Density-matrix conditions for an eight-site piece of the triangular lattice in the Hubbard model

The sites, with one orbital each, lie on a triangular grid:

 1   2       3
   4   5   6
     7   8

The 12 nearest-neighbour bonds are 1–2, 4–5–6, 7–8, 1–4, 2–4, 2–5, 3–6, 4–7, 5–7, 5–8 and 6–8. The Hamiltonian is H = −t Σ hᵢⱼ + U Σ nᵢ↑nᵢ↓, where hᵢⱼ = Σσ (c†ᵢσ cⱼσ + h.c.) hops along a bond. Here t = 1 and U = 12, so energies are in units of t.

We bound E₀, the lowest energy of this finite lattice model with six electrons and any spin, by minimizing ⟨H⟩ under conditions that every two-electron density matrix obeys. The dual solutions are verified in interval arithmetic.

Bounds are rounded outwards (lower ones down, upper ones up, after a tiny safety margin that can shift even round values). Gaps, gains and their percentages come from the printed numbers, and those marked ≤ are rounded up.

The one-electron levels are −3.415, −1.711, −0.703, 0.302, 0.569, 1.217, 1.788 and 1.954, so six free electrons close a shell below a gap of 1.005. The best determinant found, which breaks spin symmetry with |n↑ − n↓| up to 0.99, gives E₀ ≤ −4.718 and a Lanczos vector of spin 0 over 3136 determinants gives E₀ ≤ −6.651, a correlation energy of 1.933.

Averaged over spin rotations, the one- and two-electron density matrices have 1108 distinct entries, which fix ⟨H⟩ and are tied by ⟨Σnᵢ⟩ = 6 and ⟨c†c(Σnᵢ − 6)⟩ = 0. Condition D asks for ⟨A†A⟩ ≥ 0 for every combination A of products cc, which gives blocks of 36 singlet and 28 triplet pairs. Alone, it lets all 15 electron pairs take the ground state of two electrons with the one-body terms divided by 5. That energy is at least −1.1448 for a singlet and −1.0254 for a triplet, so E₀ ≥ 15×(−1.1448) = −17.1720. This puts 5.13 electrons in one orbital.

Q does the same for c†c†, and G for c†c less a constant, with 64 charge and 64 spin operators. T1 and T2 ask for ⟨A†A + AA†⟩ ≥ 0 with A made of ccc or of c†cc, in which three-electron terms cancel. Here their terms lie on at most two sites or on one of the 19 connected triples.

conditions | largest block | seconds | E₀ ≥ | gap/correlation energy
DQ | 36 | 0.9 | −9.412 | 143%
DG | 64 | 1.3 | −7.750 | 57%
DQG | 64 | 1.4 | −7.608 | 50%
DQG + T1 | 94 | 2.0 | −7.311 | 34%
DQG + T2 terms within a bond | 80 | 1.6 | −7.487 | 43%
DQG + T2 terms on any two sites | 176 | 2.4 | −7.251 | 31%
DQG + T1 + T2 | 290 | 8.8 | −6.991 | 18%

The optima found violate the missing conditions by these lowest eigenvalues, for A with a unit vector of coefficients over distinct products of spin orbitals.

optimum | Q (singlet, triplet) | G (charge, spin) | T1 (spin ½, 3/2) | T2 (spin ½, 3/2)
D | −1.8, −1.8 | −2.6, −10 | −1.8, −1.8 | −8.7, −9.1
DQ | imposed | −0.32, −0.46 | −0.11, −0.065 | −0.45, −0.46
DG | −0.058, ≥ 0 | imposed | −0.062, −0.014 | −0.084, −0.038
DQG | imposed | imposed | −0.038, −0.010 | −0.070, −0.038
DQG + T1 | imposed | imposed | imposed | −0.050, −0.034

A most violated T2 operator at the DQG optimum has 5%, 75% and 20% of its weight on one, two and three sites. Of the 0.617 that T1 and T2 gain together, T1 alone brings 48% and T2 within bonds 20%. Taking one block out of DQG lowers its unrounded bound by 4.285 for D's singlets, 0.556 for G's spin block, 0.141 for Q's singlets, 0.066 for G's charge block and 0.014 for D's triplets, and by under 0.001 for Q's triplets. Some of the uncertified optimal moments compare with the trial state's as follows.

moment | DQ | DQG | all five | trial state
⟨n₁⟩ | 0.749 | 0.772 | 0.760 | 0.738
⟨n₂⟩ | 0.737 | 0.723 | 0.720 | 0.710
⟨n₃⟩ | 0.789 | 0.881 | 0.904 | 0.958
⟨n₄⟩ | 0.731 | 0.689 | 0.667 | 0.631
⟨n₅⟩ | 0.707 | 0.673 | 0.668 | 0.642
⟨n₁↑n₁↓⟩ | 0.002 | 0.007 | 0.010 | 0.012
⟨n₂↑n₂↓⟩ | 0.003 | 0.009 | 0.013 | 0.015
⟨n₃↑n₃↓⟩ | 0.004 | 0.003 | 0.006 | 0.008
⟨n₄↑n₄↓⟩ | 0.003 | 0.011 | 0.015 | 0.016
⟨n₅↑n₅↓⟩ | 0.002 | 0.011 | 0.017 | 0.019
⟨h₁₂⟩ | 1.130 | 0.861 | 0.824 | 0.882
⟨h₁₄⟩ | 0.856 | 0.751 | 0.761 | 0.798
⟨h₂₄⟩ | 0.959 | 0.818 | 0.834 | 0.885
⟨h₂₅⟩ | 0.428 | 0.533 | 0.511 | 0.408
⟨h₃₆⟩ | 1.096 | 0.742 | 0.648 | 0.605
⟨S₁·S₂⟩ | −0.585 | −0.264 | −0.266 | −0.308
⟨S₁·S₄⟩ | −0.285 | −0.165 | −0.148 | −0.131
⟨S₂·S₄⟩ | −0.383 | −0.192 | −0.184 | −0.191
⟨S₂·S₅⟩ | −0.063 | −0.058 | −0.064 | −0.034
natural occupation 2 | 1.828 | 1.629 | 1.605 | 1.580
natural occupation 3 | 1.551 | 1.232 | 1.217 | 1.311
natural occupation 4 | 0.196 | 0.497 | 0.574 | 0.641
natural occupation 5 | 0.173 | 0.357 | 0.349 | 0.284

As the electron number N varies, the first three rungs give these lower bounds.

N | best determinant | trial spin | E₀ ≤ | DQ | DG | DQG | last gap/correlation energy
2 | −5.32844 | 0 | −6.02027 | −6.02028 | −6.02028 | −6.02028 | ≤0.01%
3 | −6.155 | 1/2 | −7.207 | −7.749 | −7.317 | −7.297 | 8.6%
4 | −6.113 | 0 | −7.795 | −8.975 | −8.063 | −8.032 | 14%
5 | −5.643 | 1/2 | −7.624 | −9.556 | −8.225 | −8.136 | 26%
6 | −4.718 | 0 | −6.651 | −9.412 | −7.750 | −7.608 | 50%
7 | −3.461 | 1/2 | −4.758 | −8.194 | −6.299 | −6.164 | 108%
8 | −1.491 | 0 | −2.086 | −4.786 | −2.885 | −2.796 | 119%